Delsarte–Yudin and Cohn–Woo three-point bounds for 29 particles on the sphere S¹⁴ with the Coulomb repulsion 1/r

N = 29 classical particles lie on the unit sphere in ℝ¹⁵, and r is the chord between two. The energy E sums 1/r over all 406 pairs, and E₀ is its minimum.

Bounds are rounded outwards (lower ones down, upper ones up). The percentages that pairs and triples leave or close come from the printed bounds.

With t = x·y = 1 − r²/2, a pair has f(t) = 1/(2 − 2t)^(1/2). The zonal polynomials of S¹⁴ are P₁ = t, P₂ = (15t² − 1)/14, P₃ = (17t³ − 3t)/14, P₄ = (323t⁴ − 102t² + 3)/224, … By the addition theorem, each structure factor S_k = 1 + (2/29) Σ_pairs P_k(t) is a sum of squares. For h = Σ c_k P_k,
E = 420.5 c₀ − 14.5 h(1) + Σ_pairs (f − h) + 14.5 Σ_(k≥1) c_k S_k,
so E₀ ≥ 420.5 c₀ − 14.5 h(1) if h ≤ f and c₁, c₂, … ≥ 0.

Where should h touch f? The uniform moments are ⟨t^j⟩ = 0, 1/15, 0, … If S₁ to S_m vanished, a particle's 28 partners would have Σ t^j = 29⟨t^j⟩ − 1 = −1, 14/15, −1, … up to j = m. Rule m, the Gauss or Radau quadrature for these sums, puts w partners at each root t of a polynomial. As f's derivatives are nonnegative, its Hermite interpolant there is an h ≤ f. Each has c_k ≥ 0, and proves E₀ ≥ 14.5 Σ w f. The last column is the rule's own 1 + Σ w P_(m+1)(t), which no real configuration can make negative. All entries are calculated from the unrounded t and w.
m | polynomial | t (w) | f(t) | lower bound | S_(m+1)
1 | 28t + 1 | −1/28 (28) | 0.6948 | 282.09 | −0.96
2 | (t + 1)(405t + 1) | −1 (0.93), −0.002 (27.07) | 0.5000, 0.7062 | 283.9410 | 0.081
At m = 3, 195t² + 210t + 1 has a root outside (−1, 1). Rule 2 has S₄ = 2.3, S₅ = 0.062, S₆ = 1.8, S₇ = 0.069, S₈ = 2.0, and nothing negative up to k = 14, so by duality those degrees add nothing.

For an explicit h of degree 2, round the nodes to −1, 0, 0 (doubled where h is tangent). Calculated unrounded and shown to 6 decimals, f's divided differences are
order 0: 0.5, 0.707107, 0.707107
order 1: 0.207107, 0.353553
order 2: 0.146447
h = 0.5 + 0.207107(t + 1) + 0.146447(t + 1)t
= 0.707107 + 0.353553t + 0.146447t²
= 0.71687 + 0.353553 P₁ + 0.136684 P₂.
Here f − h = (t + 1)t² f⁽³⁾(ξ)/6 ≥ 0, h(1) = 1.207107 and E₀ ≥ 283.940.

Could real particles follow rule 2? Call its shells A, B. The polynomials ℓ_a = Σ ℓ_ak P_k that are 1 on shell a and 0 on the others are −0.0025 − 1.0025 P₁, 1.0025 + 1.0025 P₁. Sums of their products would be uniform averages, so a pair in shell c, at t, would carry 29 Σ ℓ_ak ℓ_bk P_k(t)/n_k − ℓ_a(1)δ_bc − ℓ_b(1)δ_ac triangles with the other sides a and b, where n_k = 1, 15 counts harmonics. The table uses the unrounded t and ℓ.
ab on c | Gram determinant | count
AA on A | −4 | 0.067
AB on A | −1.005 | −0.134
BB on A | −2×10⁻⁵ | 27.201
AA on B | −1.005 | −0.005
AB on B | −2×10⁻⁵ | 0.938
BB on B | 1 | 25.129
The count is negative for AB on A and AA on B. The count is positive, although a negative determinant forbids the triangle, for AA on A, BB on A and AB on B.

For three distinct particles x, y, z let u = x·y, v = x·z, p = y·z − uv and q = (1 − u²)(1 − v²). The zonal polynomials of the azimuths about x become Q₀ = 1, Q₁ = p, Q₂ = (14p² − q)/13, Q₃ = (16p³ − 3pq)/13, Q₄ = (96p⁴ − 32p²q + q²)/65, Q₅ = (24p⁵ − 12p³q + pq²)/13, … Averaged over triples, M_k[i, j] = 27⟨u^i v^j Q_k⟩ + ⟨u^(i+j) (1 − u²)^k⟩ is positive semidefinite, by the same addition theorem, and the Gram determinant requires q ≥ p². A semidefinite program adds this up to total degree D, and interval arithmetic verifies its bound.
D | moments | nearest shells t (w) with w > 0.06, uncertified | lower bound | seconds
4 | 10 | −1 (0.9), −0.01 (14.4), 0.01 (12.6) | 283.9491 | 0.1
6 | 22 | −0.99 (1), −0.03 (1.6), −0.0002 (25.5) | 283.9618 | 0.2
8 | 40 | −1 (0.7), −0.98 (0.2), −0.39 (0.1), −0.001 (26.9) | 283.9760 | 0.5
10 | 66 | −1 (0.9), −0.26 (0.3), 0 (26.8) | 283.9769 | 1.1
12 | 101 | −1 (0.9), −0.26 (0.3), 0 (26.8) | no gain | 1.6
14 | 146 | −1 (0.9), −0.26 (0.3), 0 (26.8) | no gain | 5.6

The best of 1000 numerical descents has, numerically, 2 kinds of site (26 + 3). Its pairs lie at t = −1 (×13), −1/2 (×3), 0 (×390), where f = 0.5000, 0.5774, 0.7071. Its verified energy gives 283.9769 ≤ E₀ ≤ 284.0037. Random positions average 295.48, so the correlation energy (the amount that the upper bound saves) is 11.48. Pairs alone leave 0.55% of the correlation energy. Triples close 12.9% of that at D = 4, 33.2% at D = 6, 55.8% at D = 8, 57.3% at D = 10, 57.3% at D = 12 and 57.3% at D = 14, leaving 0.23%.

At D = 8 the gain over pairs (uncertified) falls to 14% without M₁ and 10% without M₂. It stays above 95% without any one of q ≥ p², M₀, M₃ and M₄. At D = 14, S₁ to S₄ are 0, 0.0071, 0.092, 2.3 in the relaxed optimum (where 0 means under 10⁻⁴) and 0, 0.016, 0.094, 2.3 in the trial. On the trial, the certificate's slack comes from M₂ (89%) and smaller terms (11%). No pair's slack can exceed the gap, so interval bounds on it show that a ground state has every r ≥ 0.9.